Frustrating spins 1 on a centred triangle

All 4 sites have spin s = 1. H = Σ J Sᵢ·Sⱼ over 6 bonds:
J = 4 on 1–3
J = 3 on 2–3, 3–4
J = x on 1–2, 1–4, 2–4
As x rises from 0, bound the first point x* at which the ground state's total spin changes.

Bounds are rounded outwards (lower ones down, upper ones up), and the intercepts and slopes of the states' lines are rounded up. Percentages come from the printed bounds.

Write H = A + xB. For x ≤ 0, Lieb–Mattis applies to the sublattices {1,2,4} and {3}, of spins 3×1 = 3 and 1, so S = 2. Let E be the lowest energy with S = 2, and F that of the other 4 sectors. Certified diagonalization (<0.1 s) gives, at x = 0:
S | multiplets | energy ≥ | slope ⟨B⟩ ≤
0 | 3 | −8.001 | −1.999
1 | 6 | −10.561 | −0.017
2 | 6 | −13.395 | 2.982
3 | 3 | −3.425 | 2.973
4 | 1 | 9.999 | 3.001

Split B into solvable pieces, with S(…) summing spins:
  0.5 S(1,2,4)² ≥ 0
Subtract the squares' s(s+1) terms, 1.5×2 = 3. So B ≥ −3. By Weyl, F ≥ −10.561 − 3x while E's state at x = 0 gives E ≤ −13.394 + 2.982x, so x* ≥ 2.833/5.982 ≥ 0.473.

E and F are concave, so they lie above their chords and below their states' lines ⟨A⟩ + x⟨B⟩. The spin holds while one of E's lines is under F's chords, and has changed once one of F's lines is under E's chords. A coarse scan first finds the spin changed at x = 1.5, so start there.
x = 1.5: E ≥ −8.945 with line −13.354 + 2.941x, and F ≥ −11.001 (S = 0) with line −7.999 − 1.999x.
  −13.394 + 2.982x minus F's chord is −2.833 at 0 and 2.08 at 1.5, so x* ≥ 1.5×2.833/4.913 ≥ 0.864.
  S = 1's line from x = 0, −10.56 − 0.017x, minus E's chord is 2.835 at 0 and −1.6405 at 1.5, so x* ≤ 1.5×2.835/4.4755 ≤ 0.951.
x = 0.9: E ≥ −10.718 with line −13.386 + 2.967x, and F ≥ −10.582 (S = 1) with line −10.552 − 0.032x.
  [0, 0.9] is safe: at worst, at 0.9, −10.715 < −10.582.
  −13.386 + 2.967x minus F's chord is −0.1337 at 0.9 and 2.0655 at 1.5, so x* ≥ 0.9 + 0.6×0.1337/2.1992 ≥ 0.9364.
  −10.552 − 0.032x minus E's chord is 0.1372 at 0.9 and −1.655 at 1.5, so x* ≤ 0.9 + 0.6×0.1372/1.7922 ≤ 0.9460.
x = 0.95: E ≥ −10.5688 with line −13.3851 + 2.9646x, and F ≥ −10.5832 (S = 1) with line −10.5511 − 0.0337x.
  −13.3851 + 2.9646x minus F's chord is −0.13496 at 0.9 and 0.01447 at 0.95, so x* ≥ 0.9 + 0.05×0.13496/0.14943 ≥ 0.9451.
  −10.5511 − 0.0337x minus E's chord is 0.13657 at 0.9 and −0.014315 at 0.95, so x* ≤ 0.9 + 0.05×0.13657/0.150885 ≤ 0.9453.

So 0.9451 ≤ x* ≤ 0.9453. The width is 0.021% of the lower end, and Weyl's bound reached 50% of that end. To first order in x, S = 1 would cross at (−10.561 + 13.395)/(2.982 + 0.017) ≈ 0.945. Classical spins start to cant near 1.00. Further diagonalization finds a ground state with S = 1 at x = 0.948; S = 0 at x = 1.5, 3, 4.5 and 6; S = 1 at x = 9, 15 and 30.